The spinless Salpeter equation for two quarks of mass 5 GeV in the Cornell potential

In the continuum in three dimensions (ħ = c = 1, r in GeV⁻¹), H = 2√(p² + 25) + V(r), with V = −0.25/r + 0.2r. Bound the lowest level E for ℓ = 0, 1 and 3. Gaps are relative to the kinetic energy, without the rest mass.

Bounds are rounded outwards (lower ones down, upper ones up). Gaps and other percentages come from the printed numbers.

Two local substitutes for the root give lower bounds. One is Herbst's inequality, which in the sector ℓ is |p| ≥ C/r with C = 2Γ(ℓ/2 + 1)²/Γ(ℓ/2 + ½)². It's applied after √(p² + 25) ≥ s|p| + 5√(1 − s²) for any s in [0, 1]. The other uses that the square root is operator monotone: for any φ(r), 25 + p² ≥ M = 25 + φ′ + (2ℓ + 2)φ/r − φ², so H ≥ V + 2√M if M ≥ 0. From above, the root lies below each tangent (25 + p² + μ²)/(2μ), which gives a Schrödinger operator, and Ritz's method can take it exactly in momentum space. All bounds are proved in interval arithmetic. Brackets show the gap to the best bound on the other side.

For ℓ = 0, where the kinetic energy is about 0.274 (uncertified):
- With C = 2/π and s = 0.24, V + 0.48C/r ≥ 0.2108, with its minimum at r ≈ 0.53, and the mass adds about 9.7077, so E ≥ 9.918 (109%).
- φ = 0.5/r gives M = 0.25/r² + 25 and E ≥ 9.755 (168%), tightest at r ≈ 0.35.
- φ = 0.2/r + 1.9r/(1 + r) gives M = 0.16/r² + 25 + 4.94/(1 + r) − 1.9r/(1 + r)² − 3.61r²/(1 + r)² and E ≥ 10.189 (10%), tightest at r ≈ 0.30 and 1.4.
- φ = 0.03/r + 1.96r/(1 + r) + 0.55e^(−2r) gives M = 0.0291/r² + 25 + 5.7624/(1 + r) − 1.96r/(1 + r)² − 3.8416r²/(1 + r)² + 1.067e^(−2r)/r − 1.1e^(−2r) − 2.156r e^(−2r)/(1 + r) − 0.3025e^(−4r) and E ≥ 10.206 (3.9%), tightest at r ≈ 1.2.
- The best φ solves a Klein–Gordon problem: a validated node count shows 25 + p² ≥ max(10.21577 − V, 0)²/4, so E ≥ 10.21577 (0.30%).
- The nonrelativistic tangent μ = 5 adds 10 to the level of p²/5 + V, at most 0.224972, so E ≤ 10.22498 (3.4%).
- The tangent μ = 5.13 adds about 10.003294 to the level of p²/5.13 + V, at most 0.218222, so E ≤ 10.22152 (2.1%).
- The radial function e^(−1.2r) has ⟨V⟩ = −1/20 ≈ −0.050000 and ⟨p²⟩ = 1.44, so Jensen's inequality would put its kinetic term below 10.283969. Its momentum density, ∝ p²/(p² + 1.44)⁴, gives about 10.274976, so E ≤ 10.22498 (3.4%).
- Polynomials of 4, 6 and 8 terms times e^(−2.5r) give E ≤ 10.216666, 10.216600 and 10.216590 (3.0 s).
So 10.21577 ≤ E ≤ 10.216590, a gap of 0.30%. The last Ritz step gained 1.2% of that.

For ℓ = 1, where the kinetic energy is about 0.278 (uncertified):
- With C = π/2 and s = 0.22, V + 0.44C/r ≥ 0.594, with its minimum at r ≈ 1.5, and the mass adds about 9.754999, so E ≥ 10.348 (66%).
- φ = 1.5/r gives M = 2.25/r² + 25 and E ≥ 10.328 (73%), tightest at r ≈ 1.4.
- φ = 0.24/r + 3.724r/(5 + r) gives M = 0.6624/r² + 25 + 16.83248/(5 + r) − 3.724r/(5 + r)² − 13.868176r²/(5 + r)² and E ≥ 10.5272 (1.4%), tightest at r ≈ 1.2 and 3.0.
- φ = 0.223/r + 3.719r/(5 + r) − 3.5r e^(−5r) gives M = 0.619271/r² + 25 + 16.936326/(5 + r) − 3.719r/(5 + r)² − 13.830961r²/(5 + r)² − 15.939e^(−5r) + 17.5r e^(−5r) + 26.033r²e^(−5r)/(5 + r) − 12.25r²e^(−10r) and E ≥ 10.5299 (0.41%), tightest at r ≈ 1.4 and 2.9.
- The best φ gives E ≥ 10.530992 (0.017%).
- The nonrelativistic tangent μ = 5 adds 10 to the level of p²/5 + V, at most 0.5367896, so E ≤ 10.536790 (2.1%).
- The tangent μ = 5.14 adds about 10.0038132 to the level of p²/5.14 + V, at most 0.5292289, so E ≤ 10.533043 (0.74%).
- The radial function r e^(−1.2r) has ⟨V⟩ = 4/15 ≈ 0.2666667 and ⟨p²⟩ = 1.44, so Jensen's inequality would put its kinetic term below 10.2839682. Its momentum density, ∝ p⁴/(p² + 1.44)⁶, gives about 10.2796151, so E ≤ 10.546282 (5.5%).
- Polynomials of 4, 6 and 8 terms times r e^(−2r) give E ≤ 10.5312821, 10.5310429 and 10.5310380 (3.3 s).
So 10.530992 ≤ E ≤ 10.5310380, a gap of 0.017%. The last Ritz step gained 11% of that.

For ℓ = 3, where the kinetic energy is about 0.369 (uncertified):
- With C = 9π/8 and s = 0.25, V + 0.5C/r ≥ 1.1016, with its minimum at r ≈ 2.8, and the mass adds about 9.6825, so E ≥ 10.784 (37%).
- φ = 3/r gives M = 12/r² + 25 and E ≥ 10.771 (41%), tightest at r ≈ 2.7.
- φ = 0.43/r + 42.43r/(100 + r²) gives M = 2.8251/r² + 25 + 345.3802/(100 + r²) − 1885.1649r²/(100 + r²)² and E ≥ 10.9181 (0.64%), tightest at r ≈ 2.3 and 4.2.
- φ = 0.45/r + 42.09r/(100 + r²) − 1.68e^(−2r) gives M = 2.9475/r² + 25 + 340.929/(100 + r²) − 1855.7481r²/(100 + r²)² − 11.928e^(−2r)/r + 3.36e^(−2r) + 141.4224r e^(−2r)/(100 + r²) − 2.8224e^(−4r) and E ≥ 10.91952 (0.26%), tightest at r ≈ 2.3 and 4.0.
- The best φ gives E ≥ 10.920451 (0.0066%).
- The nonrelativistic tangent μ = 5 adds 10 to the level of p²/5 + V, at most 0.9287887, so E ≤ 10.928789 (2.3%).
- The tangent μ = 5.18 adds about 10.0062548 to the level of p²/5.18 + V, at most 0.9159414, so E ≤ 10.922197 (0.47%).
- The radial function r³ e^(−1.4r) has ⟨V⟩ = 311/560 ≈ 0.5553571 and ⟨p²⟩ = 1.96, so Jensen's inequality would put its kinetic term below 10.3846040. Its momentum density, ∝ p⁸/(p² + 1.96)¹⁰, gives about 10.3809515, so E ≤ 10.936309 (4.3%).
- Polynomials of 4, 6 and 8 terms times r³ e^(−2r) give E ≤ 10.9208463, 10.9204842 and 10.9204754 (3.5 s).
So 10.920451 ≤ E ≤ 10.9204754, a gap of 0.0066%. The last Ritz step gained 36% of that.

The step from ℓ = 0 to ℓ = 1 is therefore between 0.31440 and 0.31527 GeV.